An angle-dependent inverse-square term in three dimensions

(a) In polar coordinates in three dimensions, let K = −∇² + 4r² + V(θ)/r² with V = 1 + (1/4) cos θ + cos²θ (ħ²/2m = 1). Decide whether K is bounded below on states with L_z = 1, and if so enclose its lowest energy E₀ there.
(b) As in (a), with V = 1 + cos θ + cos²θ.
(c) As in (a), with V = 1 + 9 cos θ + cos²θ.

Bounds are rounded outwards (lower ones down, upper ones up). Gaps and percentages come from the rounded numbers as printed.

(a) Let Λ be the lowest level with L_z = 1 of the angular operator H = L² + V. The radial problem has Λ/r², so by Hardy's inequality K is bounded below in this sector if Λ > −1/4, and not if Λ < −1/4. Writing ψ = f(θ) sin θ e^(iϕ) turns H into −Δ + V on f, where Δf = f″ + 3f′ cot θ, with weight sin³θ, and V gains the constant 2. With c = cos θ ∈ [−1, 1] and the constant 2 included, V = c² + c/4 + 3.

For real W(θ), integrating ‖f′ + Wf‖² by parts gives H = A†A + U, with A = d/dθ + W and U = V + div W − W², where div W = W′ + 3W cot θ. As A†A ≥ 0, Λ ≥ inf U, and a number lies under U if the difference can be written with no negative term. With W = ac sin θ, U = a²c⁴ + (−a² + 5a + 1)c² + c/4 + 3 − a, and inf U is largest near a = −0.140. For W = −(c/6) sin θ,
  div W = 1/6 − 5c²/6 and W² = c²/36 − c⁴/36
  U = c⁴/36 + 5c²/36 + c/4 + 19/6
  U − 49/16 = c⁴/36 + 5c²/36 + c/4 + 5/48 = (1/36)(c² − 1/2)² + (1/6)(c + 3/4)² + 1/288 ≥ 0
so Λ ≥ 49/16 = 3.0625.

Take f = 1 − c/10, so that f′ = (1/10) sin θ. Averaging over the normalized measure, ⟨cⁿ⁺²⟩/⟨cⁿ⟩ = (n + 1)/(n + 5) and odd moments vanish, so ⟨c²⟩ = 1/5 and ⟨c⁴⟩ = 3/35. Then
  norm = ⟨c²/100 − c/5 + 1⟩ = 1/500 + 1 = 501/500
  kinetic = ⟨−c²/100 + 1/100⟩ = −1/500 + 1/100 = 1/125
  potential = ⟨c⁴/100 − 79c³/400 + 49c²/50 − 7c/20 + 3⟩ = 3/3500 + 49/250 + 3 = 11189/3500
and Λ ≤ (1/125 + 11189/3500)/(501/500) = 3739/1169 < 3.1985.

So K is bounded below in this sector. Its Friedrichs extension has E₀ = 4(1 + √(Λ + 1/4)), which increases with Λ: E₀ ≥ 4(1 + √(53/16)) = 4 + √53 > 11.2801 and E₀ ≤ 4(1 + √(16125/4676)) < 11.4281.

So 11.2801 ≤ E₀ ≤ 11.4281, a gap of 1.3% of E₀ itself. Numerically (uncertified) E₀ ≈ 11.42183. On the same scale the lower bound misses it by 1.2%, and the upper by 0.055%.

(b) With c = cos θ ∈ [−1, 1] and the constant 2 included, V = c² + c + 3.

With W = a sin θ, U = (a² + 1)c² + (4a + 1)c + 3 − a², and inf U is largest near a = −0.199. For W = −(1/4) sin θ,
  div W = −c and W² = 1/16 − c²/16
  U = 17c²/16 + 47/16
  U − 47/16 = 17c²/16 ≥ 0
so Λ ≥ 47/16 = 2.9375.

Take f = 1 − c/4, so that f′ = (1/4) sin θ. Averaging over the normalized measure, ⟨cⁿ⁺²⟩/⟨cⁿ⟩ = (n + 1)/(n + 5) and odd moments vanish, so ⟨c²⟩ = 1/5 and ⟨c⁴⟩ = 3/35. Then
  norm = ⟨c²/16 − c/2 + 1⟩ = 1/80 + 1 = 81/80
  kinetic = ⟨−c²/16 + 1/16⟩ = −1/80 + 1/16 = 1/20
  potential = ⟨c⁴/16 − 7c³/16 + 11c²/16 − c/2 + 3⟩ = 3/560 + 11/80 + 3 = 22/7
and Λ ≤ (1/20 + 22/7)/(81/80) = 596/189 < 3.1535.

So K is bounded below in this sector. Its Friedrichs extension has E₀ = 4(1 + √(Λ + 1/4)), which increases with Λ: E₀ ≥ 4(1 + √(51/16)) = 4 + √51 > 11.1414 and E₀ ≤ 4(1 + √(2573/756)) = 4 + 2√54033/63 < 11.3794.

So 11.1414 ≤ E₀ ≤ 11.3794, a gap of 2.1% of E₀ itself. Numerically (uncertified) E₀ ≈ 11.37626. On the same scale the lower bound misses it by 2.1%, and the upper by 0.028%.

(c) With c = cos θ ∈ [−1, 1] and the constant 2 included, V = c² + 9c + 3.

With W = (bc + a) sin θ, U = b²c⁴ + 2abc³ + (a² − b² + 5b + 1)c² + (−2ab + 4a + 9)c − a² − b + 3, and inf U is largest near a = −1.71 and b = −0.376. For W = (−2c/5 − 26/15) sin θ,
  div W = −2c² − 104c/15 + 2/5 and W² = −4c⁴/25 − 104c³/75 − 128c²/45 + 104c/75 + 676/225
  U = 4c⁴/25 + 104c³/75 + 83c²/45 + 17c/25 + 89/225
  U − 5/16 = (c + 1/4)²[(c + 1)(4c/25 + 86/75) + 31/900] + (7c/900 + 133/14400) ≥ 0
so Λ ≥ 5/16 > 0.312.

Take f = 1 − 2c + 4c²/3, so that f′ = (2 − 8c/3) sin θ. Averaging over the normalized measure, ⟨cⁿ⁺²⟩/⟨cⁿ⟩ = (n + 1)/(n + 5) and odd moments vanish, so ⟨c²⟩ = 1/5, ⟨c⁴⟩ = 3/35 and ⟨c⁶⟩ = 1/21. Then
  norm = ⟨16c⁴/9 − 16c³/3 + 20c²/3 − 4c + 1⟩ = 16/105 + 4/3 + 1 = 87/35
  kinetic = ⟨−64c⁴/9 + 32c³/3 + 28c²/9 − 32c/3 + 4⟩ = −64/105 + 28/45 + 4 = 1264/315
  potential = ⟨16c⁶/9 + 32c⁵/3 − 36c⁴ + 40c³ − 15c² − 3c + 3⟩ = 16/189 − 108/35 − 3 + 3 = −2836/945
and Λ ≤ (1264/315 − 2836/945)/(87/35) = 956/2349 < 0.407.

So K is bounded below in this sector. Its Friedrichs extension has E₀ = 4(1 + √(Λ + 1/4)), which increases with Λ: E₀ ≥ 4(1 + √(9/16)) = 7 and E₀ ≤ 4(1 + √(6173/9396)) = 4 + 2√179017/261 < 7.243.

So 7.000 ≤ E₀ ≤ 7.243, a gap of 3.4% of E₀ itself. Numerically (uncertified) E₀ ≈ 7.1891. On the same scale the lower bound misses it by 2.6%, and the upper by 0.75%.